The hyperfine ground state of a donor with 55 nuclei

A spin 1/2, S₁, has H = Σ A S₁·I (model values, MHz) with 1 × ⁷⁵As (I = 3/2, A = 30), 4 × ²⁹Si (I = 1/2, A = 24), 4 × ²⁹Si (I = 1/2, A = 20), 4 × ²⁹Si (I = 1/2, A = 10), 6 × ²⁹Si (I = 1/2, A = 6), 12 × ²⁹Si (I = 1/2, A = 5) and 24 × ²⁹Si (I = 1/2, A = 1). Bound the lowest energy E₀.

Bounds are rounded outwards (lower ones down, upper ones up), term by term in the sums for δ. Errors come from the printed bounds.

E₀ is at least the sum of the minima of H's parts, and for spins a ≤ b a dot product lies between −a(b+1) and ab. Nucleus by nucleus, E₀ ≥ −30×(1/2)×(3/2 + 1) − 4×24×(1/2)×(1/2 + 1) − 4×20×(1/2)×(1/2 + 1) − 4×10×(1/2)×(1/2 + 1) − 6×6×(1/2)×(1/2 + 1) − 12×5×(1/2)×(1/2 + 1) − 24×1×(1/2)×(1/2 + 1) = −289.5.

Call the groups' total spins S₂ to S₈. A star of bonds has no sign problem, so by Perron–Frobenius the ground state has each at its largest size, K = 3/2 for S₂, 4×1/2 = 2 for S₃, 4×1/2 = 2 for S₄, 4×1/2 = 2 for S₅, 6×1/2 = 3 for S₆, 12×1/2 = 6 for S₇ and 24×1/2 = 12 for S₈. Lieb–Mattis gives its total spin, S = |3/2 + 2 + 2 + 2 + 3 + 6 + 12 − 1/2| = 28. The collinear state gives E₀ ≤ −(1/2)×(30×3/2 + 24×2 + 20×2 + 10×2 + 6×3 + 5×6 + 1×12) = −106.5, and group by group E₀ ≥ −30×(1/2)×(3/2 + 1) − 24×(1/2)×(2 + 1) − 20×(1/2)×(2 + 1) − 10×(1/2)×(2 + 1) − 6×(1/2)×(3 + 1) − 5×(1/2)×(6 + 1) − 1×(1/2)×(12 + 1) = −154.5.

Slice the couplings into nested layers, each with one coupling to a sum of spins S(…):
  6 S₁·S₂ ≥ −6×(1/2)×(3/2 + 1) = −7.5
  4 S₁·S(2,3) ≥ −4×(1/2)×(7/2 + 1) = −9
  10 S₁·S(2,3,4) ≥ −10×(1/2)×(11/2 + 1) = −32.5
  4 S₁·S(2,3,4,5) ≥ −4×(1/2)×(15/2 + 1) = −17
  S₁·S(2…6) ≥ −1×(1/2)×(21/2 + 1) = −5.75
  4 S₁·S(2…7) ≥ −4×(1/2)×(33/2 + 1) = −35
  S₁·S(2…8) ≥ −1×(1/2)×(57/2 + 1) = −14.75
So E₀ ≥ −121.5.

For spin 1/2 and A > 0 the ground state has every group up and the central spin down, mixed with single flip-flops. Its energy is −ΣAK/2 − δ, where the secular equation reads δ = Σ A²K/(2ΣAK + 2δ − A). Here 2ΣAK = 426 and A²K = 30²×3/2 = 1350, 24²×2 = 1152, 20²×2 = 800, 10²×2 = 200, 6²×3 = 108, 5²×6 = 150, 1²×12 = 12. The right side falls with δ, so upper and lower bounds alternate, starting from half the largest A:
  δ ≤ 15 gives δ ≥ 1350/426 + 1152/432 + 800/436 + 200/446 + 108/450 + 150/451 + 12/455 ≥ 3.169 + 2.666 + 1.834 + 0.448 + 0.24 + 0.332 + 0.026 = 8.715
  δ ≥ 8.715 gives δ ≤ 1350/413.43 + 1152/419.43 + 800/423.43 + 200/433.43 + 108/437.43 + 150/438.43 + 12/442.43 ≤ 3.266 + 2.747 + 1.89 + 0.462 + 0.247 + 0.343 + 0.028 = 8.983
  δ ≤ 8.983 gives δ ≥ 1350/413.966 + 1152/419.966 + 800/423.966 + 200/433.966 + 108/437.966 + 150/438.966 + 12/442.966 ≥ 3.2611 + 2.743 + 1.8869 + 0.4608 + 0.2465 + 0.3417 + 0.027 = 8.967
  δ ≥ 8.967 gives δ ≤ 1350/413.934 + 1152/419.934 + 800/423.934 + 200/433.934 + 108/437.934 + 150/438.934 + 12/442.934 ≤ 3.2614 + 2.7433 + 1.8871 + 0.4609 + 0.2467 + 0.3418 + 0.0271 = 8.9683
So E₀ ≥ −(426/4 + 8.9683) = −115.4683, and E₀ ≤ −115.467.

From above, couple spins of sizes a and b to c (a ⊗ b → c), step by step. In a coupled state Sᵢ acts as gᵢS(X) (projection theorem), with g = 1 at first. Joining X to Y adds the energy G times the product S(X)·S(Y), where G = Σ A gᵢgⱼ over the bonds between them:
  Align S(2,3,4,5) to 15/2: g = 1/5 for spin 3/2 and 4/15 for spin 2.
  Align S(6,7,8) to 21: g = 1/7 for spin 3, 2/7 for spin 6 and 4/7 for spin 12.
  S₁ with S(2,3,4,5), 1/2 ⊗ 15/2 → 7: product (56 − 0.75 − 63.75)/2 = −4.25, G = 30×(1/5) + 24×(4/15) + 20×(4/15) + 10×(4/15) = 20.4, energy −86.7; g scales by (0.75 − 4.25)/56 = −1/16 and 17/16.
  S(1…5) with S(6,7,8), 7 ⊗ 21 → 28: product (812 − 56 − 462)/2 = 147, G = 6×(−1/16)×(1/7) + 5×(−1/16)×(2/7) + 1×(−1/16)×(4/7) = −5/28, energy −26.25.
So E₀ ≤ −86.7 − 26.25 = −112.95, with S = 28.

Diagonalizing 8 states certifies −115.4681 ≤ E₀ ≤ −115.4680 MHz. Measured from the upper end, and relative to the 8.968 that it gains below the collinear state, the errors are 1941% for nuclei, 435% for groups, 67% for layers, <0.01% for δ's lower bound on E₀ and 28% for the coupled state. At total Sᶻ = 28, ⟨Sᶻ⟩ ≈ −0.459 for S₁, 1.485 for S₂, 1.987 for S₃, 1.991 for S₄, 1.998 for S₅, 2.999 for S₆, 5.999 for S₇ and 12.000 for S₈.